Is there a gap in a qubit chain with the moves 001 ↔ 100 and 011 ↔ 110?

Each site of an infinite chain has the states |0⟩, |1⟩, and H = Σhᵢ, where hᵢ acts on 3 consecutive sites as P₁ + P₂ + (1/2)P₃, with orthogonal projectors on
P₁: 2|001⟩ − |100⟩
P₂: 2|011⟩ − 3|110⟩
P₃: the span of |010⟩, |101⟩, |111⟩
Bound Δ, the infimum of the positive spectrum over all finite defects and domain walls between zero-energy states.

All bounds are rounded outwards (lower ones down, upper ones up). The percentage width comes from the printed bounds, as does the percentage after “at least”, which is rounded down.

The moves conserve the count N(1). Up to period 3, the repeating pattern on which no term acts is 0.

Upper bounds. H maps a finite defect in such patterns only to other shapes and positions of it, and any positive level among these is at least Δ (z is the Bloch phase per step, tried at ±1). A search of hundreds of defects for low levels gave this example:
- …000 1 000… only hops, in steps of 2. On it 10H = 15 − 4z − 4z⁻¹. At z = 1 this is 7/10.

On 4 sites, h₁+h₂ splits the strings on which it acts into connected classes:
0001 0100: [[8,−4], [−4,7]]/10, characteristic polynomial 10x² − 15x + 4, eigenvalues (15 − √65)/20, (15 + √65)/20
0010 1000: [[13,−4], [−4,2]]/10, characteristic polynomial 10x² − 15x + 1, eigenvalues (15 − √185)/20, (15 + √185)/20
0011 0110 1001 1100: [[72,−30,−26,0], [−30,65,0,−30], [−26,0,65,−26], [0,−30,−26,58]]/65, characteristic polynomial (x − 1)²(4225x² − 8450x + 1024), eigenvalues (65 − √3201)/65, 1 (×2), (65 + √3201)/65
0101 (and 2 more with this spectrum): 1
0111 1101 (and 1 more with this spectrum): [[21,−12], [−12,31]]/26, eigenvalues 1/2, 3/2

On 5 sites, h₁+h₂+h₃ has these classes:
00001 00100 10000: [[8,−4,0], [−4,15,−4], [0,−4,2]]/10, characteristic polynomial 50x³ − 125x² + 67x − 4, eigenvalues 0.0681, 0.664, 1.77
00010 01000: [[13,−4], [−4,7]]/10, eigenvalues 1/2, 3/2
00011 00110 01001 01100 10010 11000: [[144,−60,−52,0,0,0], [−60,234,0,−60,−52,0], [−52,0,195,−52,0,0], [0,−60,−52,156,0,−60], [0,−52,0,0,195,−52], [0,0,0,−60,−52,116]]/130, eigenvalues 0.248, 0.749, 1.24, 3/2, …
00101 10001 10100: [[9,−2,0], [−2,5,−2], [0,−2,6]]/5, eigenvalues 3/5, 7/5, 2
00111 01101 10011 10110 11001 11100: [[209,−60,−52,0,0,0], [−60,195,0,0,−60,0], [−52,0,170,−60,−52,0], [0,0,−60,195,0,−60], [0,−60,−52,0,220,−52], [0,0,0,−60,−52,181]]/130, eigenvalues 0.443, 1.03, 1.28, 1.72, …
01010 (and 2 more with this spectrum): 3/2
01011 01110 11010 (and 1 more with this spectrum): [[34,−12,0], [−12,39,−12], [0,−12,44]]/26, characteristic polynomial (2x − 3)(169x² − 507x + 302), eigenvalues (39 − √313)/26, 3/2, (39 + √313)/26
10111 11101: [[17,−6], [−6,22]]/13, eigenvalues 1, 2

A short certificate, checked exactly, is M = 0.18{h₁,h₂} + 0.55{h₂,h₃} + 0.27{h₃,h₄} + 0.45{h₁,h₃} + 0.55{h₂,h₄} + {h₁,h₄} + ΣᵢΣ_P aᵢ(P) g(P) Pᵢ ≥ 0, where h = Σg(P) P:
projector | g | a₁, a₂, a₃, a₄ | g − Σa
P₁ | 1 | 0.1, −0.03, 0.26, 0.17 | 0.5
P₂ | 1 | 0.2, 0.4, 0.2, −0.3 | 0.5
P₃ | 1/2 | 0.08, 0.22, 0, −0.3 | 0.5
The anticommutators have total weight 1 at each distance up to 3, as in H², and farther terms commute and have products ≥ 0. So the translates of M add up to at most H² − 0.5H, and Δ ≥ 0.5.

Lower bounds. Let εₘ be the least nonzero level of m consecutive terms with open ends. Terms more than 2 apart commute, so their products are ≥ 0, and ‖h‖ ≤ 1. Squaring the block and adding its translates, as Knabe did, then gives Δ ≥ (mεₘ − 2²)/(m − 2), which no length below makes positive. More flexibly, a semidefinite program makes Σᵢⱼhᵢhⱼ/(m − |i − j|) − γΣhᵢ/m + Y⊗1 − 1⊗Y ≥ 0 on the block, where Y acts on the excited states of m − 1 terms, within each class of strings that they connect. Over all translates Y cancels and only distant products are missing, so H² ≥ γH and Δ ≥ γ.
m | largest matrix | εₘ ≥ | in the class of | unknowns in Y | γ | seconds
3 | 6 | 0.0681 | 00001 | 25 | 0.362 | 0.06
4 | 9 | 0.0762 | 000010 | 75 | 0.574 | 0.08
5 | 18 | 0.0760 | 0000001 | 231 | 0.668 | 0.1
6 | 36 | 0.0768 | 00000010 | 763 | 0.69956 | 0.4
7 | 60 | 0.0768 | 000000001 | 2577 | 0.699999 | 3
8 | 100 | 0.0769 | 0000000010 | – | not run | 0.07
9 | 200 | 0.0769 | 00000000001 | – | not run | 0.2

What mattered at m = 6. Each version of that inequality is limited by a worst block state (uncertified), whose products at distance 0, 1, … add up to about the best γ, in units of its energy. With Y = 0 it has 40, 52, 5, 3, <1, <1% of its energy on successive terms, whereas Y forces equal shares.
version | % of its energy in the leading parts of h | products by distance | γ
Y = 0 | P₃: 55, P₁: 45 | 0.724, −0.620, −0.186, ≈0, ≈0, ≈0 | none
no products beyond distance 2 | P₁: 54, P₃: 37, P₂: 9 | 0.814, −0.405, −0.002 | 0.406
full | P₁: 53, P₃: 41, P₂: 6 | 0.797, −0.136, −0.127, 0.077, 0.072, 0.017 | 0.69956

So 0.699999 ≤ Δ ≤ 7/10, a width of under 0.001% of the upper bound. The level ε₉ ≤ 0.0770, with 35, 56, 3, 5, <1, 1, ≈0, <1, ≈0% of its energy on successive terms, lies at least 88% below Δ: the ends put it inside the bulk gap.